Inner projections for two charged anyons with statistics parameter 2/5 in a trap

Two anyons in a plane gain the phase exp(iπα), α = 2/5, on exchange, and their wavefunction vanishes at contact. They have H = ½(p₁² + p₂² + r₁² + r₂²) + V in oscillator units, with V = 5/r at distance r. E is the lowest level with relative angular momentum α and an unexcited centre of mass.

Bounds are rounded outwards (lower ones down, upper ones up). Gaps come from the printed numbers.

Write the state as f(r) times the free r^(2/5) exp(−r²/4). On f, H = 12/5 + K + V, and means ⟨…⟩ have the weight r^(9/5) exp(−r²/2). Here Krᵏ = k rᵏ − k(k + 4/5) rᵏ⁻², so Kr = −(9/5)/r + r and Kr² = −28/5 + 2r². Its levels are 0, 2, 4, 6, … ⟨Krᵏ⟩ = 0 and ⟨r⟩ = μ = √2 Γ(19/10)/Γ(7/5) ≈ 1.532963 give ⟨r⁻¹⟩ = (5/9)μ, ⟨r²⟩ = 14/5, ⟨r³⟩ = (19/5)μ, ⟨r⁴⟩ = 336/25 and ⟨r⁵⟩ = (551/25)μ.

Schwarz's inequality gives V ≥ |g⟩⟨g|/⟨g²/V⟩ for any g. Choosing g = (K − ε)f makes this weaker repulsion solvable: it lifts as many of K's levels above ε as the quadratic form G = ⟨fg⟩ + ⟨g²/V⟩ has negative directions. Try f = 1 + (25/9)r, with Kf = −5/r + (25/9)r and 1/V = r/5:
⟨f²⟩ = ⟨1 + (50/9)r + (625/81)r²⟩ = 1 + (50/9)μ + 1750/81 = 1831/81 + (50/9)μ
⟨f Kf⟩ = ⟨−5/r − 125/9 + (25/9)r + (625/81)r²⟩ = −(25/9)μ − 125/9 + (25/9)μ + 1750/81 = 625/81
⟨rf²⟩ = ⟨r + (50/9)r² + (625/81)r³⟩ = μ + 140/9 + (2375/81)μ = 140/9 + (2456/81)μ
⟨rf Kf⟩ = ⟨−5 − (125/9)r + (25/9)r² + (625/81)r³⟩ = −5 − (125/9)μ + 70/9 + (2375/81)μ = 25/9 + (1250/81)μ
⟨r(Kf)²⟩ = ⟨25/r − (250/9)r + (625/81)r³⟩ = (125/9)μ − (250/9)μ + (2375/81)μ = (1250/81)μ.
So G ≈ 12.447 − 41.695ε + 12.407ε², negative from 0.331 to 3.029. K's next level is 2, so this proves only E − 12/5 ≥ 2. This f has the exact cusp, so (K + V)f = 125/9 + (25/9)r, with mean 3.17769 and variance 0.596. Temple's bound would need a mean below the free level 2.

At ε = 2.971, two levels must be lifted:
f = 1 + 0.4r − 0.4r²
g = −0.72/r − 0.731 − 0.7884r + 0.3884r²
⟨fg⟩ ≈ −1.170
⟨g²/V⟩ ≈ 0.5788;
f = 1 + 1.1r + 3.4r²
g = −1.98/r − 22.011 − 2.1681r − 3.3014r²
⟨fg⟩ ≈ ⟨−1.98/r − 24.189 − 33.1122r − 80.52371r² − 11.00308r³ − 11.22476r⁴⟩ ≈ −517.058
⟨g²/V⟩ ≈ ⟨0.78408/r + 17.43271 + 98.61396r + 21.70353r² + 30.00698r³ + 2.863106r⁴ + 2.179848r⁵⟩ ≈ 516.970.
G ≈ [[−0.5912, 0.00148], [0.00148, −0.088]] is negative definite, so E − 12/5 ≥ 2.971. Bazley's projection on 1, 2, 4, 8 and 16 of K's eigenfunctions gives 2.000, 2.9708, 2.9713, 2.97188 and 2.97232.

Building f from the first n of 1, r, r², …, with Rayleigh–Ritz in the same, encloses E − 12/5. Gaps are relative to V's shift of this level, about 2.97.
n | lower | upper | gap | time
2 | 1.99 | 3.07 | 36% | 8 ms
3 | 2.9713 | 2.9745 | 0.11% | 8 ms
4 | 2.972846589 | 2.972846626 | 1.2×10⁻⁶% | 10 ms
So 5.372846589 ≤ E ≤ 5.372846626.